Spin-3/2 Ising model on the trellis lattice, with J₁, J₂, J₂′, J₃, h and D

The infinite trellis lattice has sites (0,0), (0,1), repeated with periods (2,0) and (1,2), with metric R² = x² + 3y². Each site has a doubled spin S = ±1 or ±3, and H = Σ J SᵢSⱼ + Σ D Sᵢ² − Σ h Sᵢ, counting each pair once, with couplings labelled by symmetry class.

class | R² | example | pairs per site
1 | 3 | (0,0) to (0,1) | 1/2
2 | 4 | (1,−1) to (0,0) | 1
2′ | 4 | (0,0) to (2,0) | 1
3 | 7 | (0,0) to (2,1) | 1

Bound the ground-state energy per site, E₀, for (J₁, J₂, J₂′, J₃, h, D) = (8, −1, 4, 2, 45, 1), (12, −5, 7, 9, 34, 13), (8, 3, 6, −4, 49, 8) and (4, 2, 1, −1, 27, 1).

With spatial averages M = ⟨S⟩, Q = ⟨S²⟩ and C = ⟨SᵢSⱼ⟩, the energy per site is E = (1/2)J₁C₁ + J₂C₂ + J₂′C₂′ + J₃C₃ − hM + DQ. An inequality that holds in every state of a small cluster can be averaged over all the cluster's symmetry images. That makes it a linear constraint on these moments in any configuration, periodic or not. Below, a, b, c, … are the values on a cluster's sites, in order, and brackets give the classes of their pairs. Each step adds a constraint that the last optimum violates, and minimizes E again. The steps were picked from a wider search, with the final certificate known.

For (8, −1, 4, 2, 45, 1), E = −45M + Q + 4C₁ − C₂ + 4C₂′ + 2C₃. Term by term, E ≥ −233 at the moments (M, Q, C₁, C₂, C₂′, C₃) = (3, 1, −9, 9, −9, −9).
On the site a (0,0), ⟨(a−2)²⟩ = 4 − 4M + Q ≥ 1, as the sum is odd, so L₁ = 3 − 4M + Q ≥ 0. It was −8 at the last optimum; now linear programming gives E ≥ −225 at (3, 9, −9, 9, −9, −9).
On (0,0), (2,0) [in class 2′], −3a − 3b + ab ≥ −9 in all 4² states, so L₂ = 9 − 6M + C₂′ ≥ 0. It was −18; now E ≥ −153 at (3, 9, −9, 9, 9, −9).
On (0,0), (0,1) [in class 1], −3a − 3b + ab ≥ −9 in all 4² states, so L₃ = 9 − 6M + C₁ ≥ 0. It was −18; now E ≥ −98 at (0, 1, −9, 9, −9, −9).
On the equilateral triangle a (1,−1), b (0,0), c (2,0) [ab, ac in class 2; bc in 2′], −ab − ac + bc ≥ −9 in all 4³ states, so L₄ = 9 − 2C₂ + C₂′ ≥ 0. It was −18; now E ≥ −89 at (1, 1, −3, 3, −3, −9).
On (0,0), (2,1) [in class 3], −3a − 3b + ab ≥ −9 in all 4² states, so L₅ = 9 − 6M + C₃ ≥ 0. It was −6, but (0, 1, −9, 0, −9, −9) still reaches −89.
On the rectangle a (0,0), b (2,0), c (0,1), d (2,1) [ac, bd in 1; ab, cd in 2′; ad, bc in 3], ⟨(a+b+c+d−5)²⟩ = 25 − 40M + 4Q + 4C₁ + 4C₂′ + 4C₃ ≥ 1, so L₆ = 6 − 10M + Q + C₁ + C₂′ + C₃ ≥ 0. It was −20; now E ≥ −63 at (3/2, 9, 0, 9/2, 0, 0).
The certificate is E + 63 = 2L₂ + (5/2)L₃ + (1/2)L₄ + (1/2)L₅ + (3/2)L₆ + (1/2)(9 − Q), in which no term is negative. From above, a search of periodic cells suggests S = −3 at (0,0), (1,3); otherwise S = +3, with periods (4,0), (2,4) (8-site cell). Per cell SᵢSⱼ sums to 0 over 4, 36 over 8, 0 over 8 and 0 over 8 pairs, which matches the optimum, so E₀ = −63.
Relative to the ordering energy (a uniformly random configuration’s energy minus this one’s), 5 + 63 = 68, the gap went 250%, 238%, 132%, 51%, 38%, 38%, 0, and dropping one constraint reopens it to 35% (L₂), 44% (L₃), 6.6% (L₄), 8.8% (L₅) or 38% (L₆). For general couplings the multipliers are (J₂ + 2J₂′ + h − 3J₁ − 6J₃)/8 on L₂, (J₁ − 3J₂ − 6J₂′ − 6J₃ + h)/8 on L₃, −J₂/2 on L₄, (2J₃ + h − 3J₁ − 3J₂ − 6J₂′)/8 on L₅, (3J₁ + 3J₂ + 6J₂′ + 6J₃ − h)/8 on L₆ and (3J₁ + 3J₂ + 6J₂′ + 6J₃ − h − 8D)/8 on (9 − Q). Varying J₂′ alone, the proof holds for 10/3 ≤ J₂′ ≤ 14/3.

For (12, −5, 7, 9, 34, 13), E = −34M + 13Q + 6C₁ − 5C₂ + 7C₂′ + 9C₃. With L₁ to L₆, E ≥ −117 at (−2, 1, −9, 0, −9, −9).
On the sites of L₅, (a+b−1)² ≥ 1 gives L₇ = −2M + Q + C₃ ≥ 0. It was −4; now E ≥ −89 at (−3/2, 1, −9, 0, −9, −4).
On the sites of L₂, (a+b−1)² ≥ 1 gives L₈ = −2M + Q + C₂′ ≥ 0. It was −5; now E ≥ −217/3 at (−2/3, 1, −9, 10/3, −7/3, −7/3).
On the sites of L₃, (a+b−1)² ≥ 1 gives L₉ = −2M + Q + C₁ ≥ 0. It was −20/3; now E ≥ −69 at (−3/2, 6, −9, 0, −9, −9).
On the sites of L₆, ⟨(a+b+c+d−1)²⟩ = 1 − 8M + 4Q + 4C₁ + 4C₂′ + 4C₃ ≥ 1, so L₁₀ = −2M + Q + C₁ + C₂′ + C₃ ≥ 0. It was −18; now E ≥ −57/2 at (3/4, 3/2, 0, 9/2, 0, 0).
On (1,−1), (0,0) [in class 2], (b−a+1)² ≥ 1 gives L₁₁ = Q − C₂ ≥ 0. It was −3; now E ≥ −35/2 at (3/4, 7/2, 2, 7/2, −2, −2).
On the sites of L₆, ⟨(a+b+c+d−3)²⟩ = 9 − 24M + 4Q + 4C₁ + 4C₂′ + 4C₃ ≥ 1, so L₁₂ = 2 − 6M + Q + C₁ + C₂′ + C₃ ≥ 0. It was −1; now E ≥ −41/3 at (1/2, 10/3, 7/3, 10/3, −7/3, −7/3).
On a (0,0), b (0,1), c (2,1), d (−1,2), e (1,2), add these lines, whose means follow the arrows:
  2e − 2(b + d) − 4c − 6a → −12M
  3(a² + b² + e²) + 2c² + d² → 12Q
  2ab → 2C₁
  −2bd − 4ce − 6be → −12C₂
  4bc + 2de → 6C₂′
  4ac → 4C₃
  2ad − 2ae → 0, in a further class 5, with R² = 13
Over 4⁵ states the least sum is 0, so L₁₃ = −6M + 6Q + C₁ − 6C₂ + 3C₂′ + 2C₃ ≥ 0. It was −37/3; now E ≥ −13/2 at (1/2, 1, 0, 1/2, 0, 0).
The certificate is E + 13/2 = (17/6)L₇ + (2/3)L₉ + (5/4)L₁₀ + (13/4)L₁₂ + (5/6)L₁₃. Take S = −3 at (0,0), (1,3); S = −1 at (1,−1), (2,0); otherwise S = +3, with periods (4,0), (2,4) (8-site cell). Per cell SᵢSⱼ sums to −24 over 4, 52 over 8, 48 over 8 and −48 over 8 pairs, and the moments are (1/2, 7, −6, 13/2, 6, −6), so E₀ = −13/2.
Relative to the ordering energy, 65 + 13/2 = 143/2, the gap went 155%, 115%, 92%, 87%, 31%, 15%, 10%, 0, and dropping one constraint reopens it to 22% (L₇), 1.4% (L₉), 24% (L₁₀), 4.5% (L₁₂) or 10% (L₁₃). The simpler choice of S = −3 where x + y ≡ 0 mod 2; otherwise S = +3 (4-site cell) has moments (0, 9, −9, 9, 9, −9), so the certificate's nonzero term is L₁₂ = 2, and it lies (13/4)·2 = 13/2 above the lower bound.

For (8, 3, 6, −4, 49, 8), E = −49M + 8Q + 4C₁ + 3C₂ + 6C₂′ − 4C₃. With L₁ to L₁₃, E ≥ −225/2 at (3/2, 3, 0, −9, 0, 9).
On the sites of L₅, (a−b+1)² ≥ 1 gives L₁₄ = Q − C₃ ≥ 0. It was −6; now E ≥ −86 at (1, 5, −3, −9, −3, 5).
On the sites of L₁₃, add:
  −4(a + c) − 6(d + e) − 8b → −28M
  6(a² + c²) + 2b² + d² + e² → 16Q
  2ab → 2C₁
  4ce + 2(bd + be) → 8C₂
  2(bc + de) → 4C₂′
  −10ac → −10C₃
  2ad − 2ae → 0, in class 5
Over 4⁵ states the least sum is −8, so L₁₅ = 4 − 14M + 8Q + C₁ + 4C₂ + 2C₂′ − 5C₃ ≥ 0. It was −40; now E ≥ −57 at (0, 9, −9, −1, −9, 9).
On the sites of L₁₃, add:
  −2(b + c + d + e) → −8M
  7c² + 6a² + b² + d² + e² → 16Q
  4ce + 2(bd + be) → 8C₂
  2(bc + de) → 4C₂′
  −12ac → −12C₃
  2ad − 2ae → 0, in class 5
Over 4⁵ states the least sum is 0, so L₁₆ = −2M + 4Q + 2C₂ + C₂′ − 3C₃ ≥ 0. It was −2; now E ≥ −113/2 at (1/2, 7, −6, 0, −6, 7).
The certificate is E + 113/2 = (21/8)L₂ + (27/8)L₃ + (15/8)L₈ + (1/8)L₁₄ + (5/8)L₁₅ + (1/4)L₁₆. Take S = −3 at (0,0), (2,1); S = −1 at (3,2), (1,3); otherwise S = +3, with periods (4,0), (2,4) (8-site cell). Per cell SᵢSⱼ sums to −24 over 4, 0 over 8, −48 over 8 and 56 over 8 pairs, which matches the optimum, so E₀ = −113/2.
Relative to the ordering energy, 40 + 113/2 = 193/2, the gap went 58%, 31%, 0.52%, 0, and dropping one constraint reopens it to 32% (L₂), 16% (L₃), 0.17% (L₁₄), 2.6% (L₁₅) or 0.52% (L₁₆). Dropping just L₈ costs nothing. As M = 1/2 − (1/8)L₂ + (1/8)L₃ + (1/8)L₈ − (1/8)L₁₄ − (1/8)L₁₅ + (1/4)L₁₆, any configuration within ε of E₀ has 1/2 − ε ≤ M ≤ 1/2 + ε.

For (4, 2, 1, −1, 27, 1), E = −27M + Q + 2C₁ + 2C₂ + C₂′ − C₃. With L₁ to L₁₆, E ≥ −62 at (3, 9, 9, −4, 9, 9).
On the sites of L₁₁, −3a − 3b + ab ≥ −9 in all 4² states, so L₁₇ = 9 − 6M + C₂ ≥ 0. It was −13; now E ≥ −291/7 at (8/7, 9, −15/7, −15/7, −15/7, 9).
On the sites of L₁₃, add:
  −3(b + c + d + e) → −12M
  2ce + bd + be → 4C₂
  bc + de → 2C₂′
  −2ac → −2C₃
  ad − ae → 0, in class 5
Over 4⁵ states the least sum is −36, so L₁₈ = 18 − 6M + 2C₂ + C₂′ − C₃ ≥ 0. It was −30/7; now E ≥ −1311/32 at (43/32, 57/8, −15/16, −15/16, −15/16, 57/8).
On a cluster of 5 sites, optimized weights (not listed), checked on all 4⁵ states, give L₁₉ = 6 − 10M + 4Q + 2C₂ + C₂′ − 3C₃ ≥ 0. It was −25/8; now E ≥ −81/2 at (3/2, 9, 0, 0, 0, 9).
The certificate is E + 81/2 = (7/10)L₂ + 2L₃ + (2/5)L₁₄ + (7/5)L₁₇ + (3/20)L₁₈ + (3/20)L₁₉. Take S = −3 at (0,0), (2,1); otherwise S = +3, with periods (4,0), (2,4) (8-site cell). Per cell SᵢSⱼ sums to 0 over 4, 0 over 8, 0 over 8 and 72 over 8 pairs, which matches the optimum, so E₀ = −81/2.
Relative to the ordering energy, 5 + 81/2 = 91/2, the gap went 47%, 2.4%, 1.0%, 0, and dropping one constraint reopens it to 9.1% (L₂), 43% (L₃), 22% (L₁₇), 0.50% (L₁₈) or 1.0% (L₁₉). Dropping just L₁₄ costs nothing. For general couplings the multipliers are (4J₂′ + h − 3J₁ − 6J₂ − 2J₃ − 2D)/10 on L₂, J₁/2 on L₃, (h − 3J₁ − 6J₂ − 6J₂′ − 12J₃ − 7D)/5 on L₁₄, (h − 3J₁ − J₂ − 6J₂′ − 2J₃ − 2D)/5 on L₁₇, (3J₁ + 6J₂ + 6J₂′ − 8J₃ − h − 8D)/20 on L₁₈ and (3J₁ + 6J₂ + 6J₂′ + 12J₃ − h + 12D)/20 on L₁₉. Varying h alone, the proof holds for 25 ≤ h ≤ 30. Above 30 the structure is beaten by S = +3 everywhere, with moments (3, 9, 9, 9, 9, 9).

The searches whose results were kept took 0.8 s.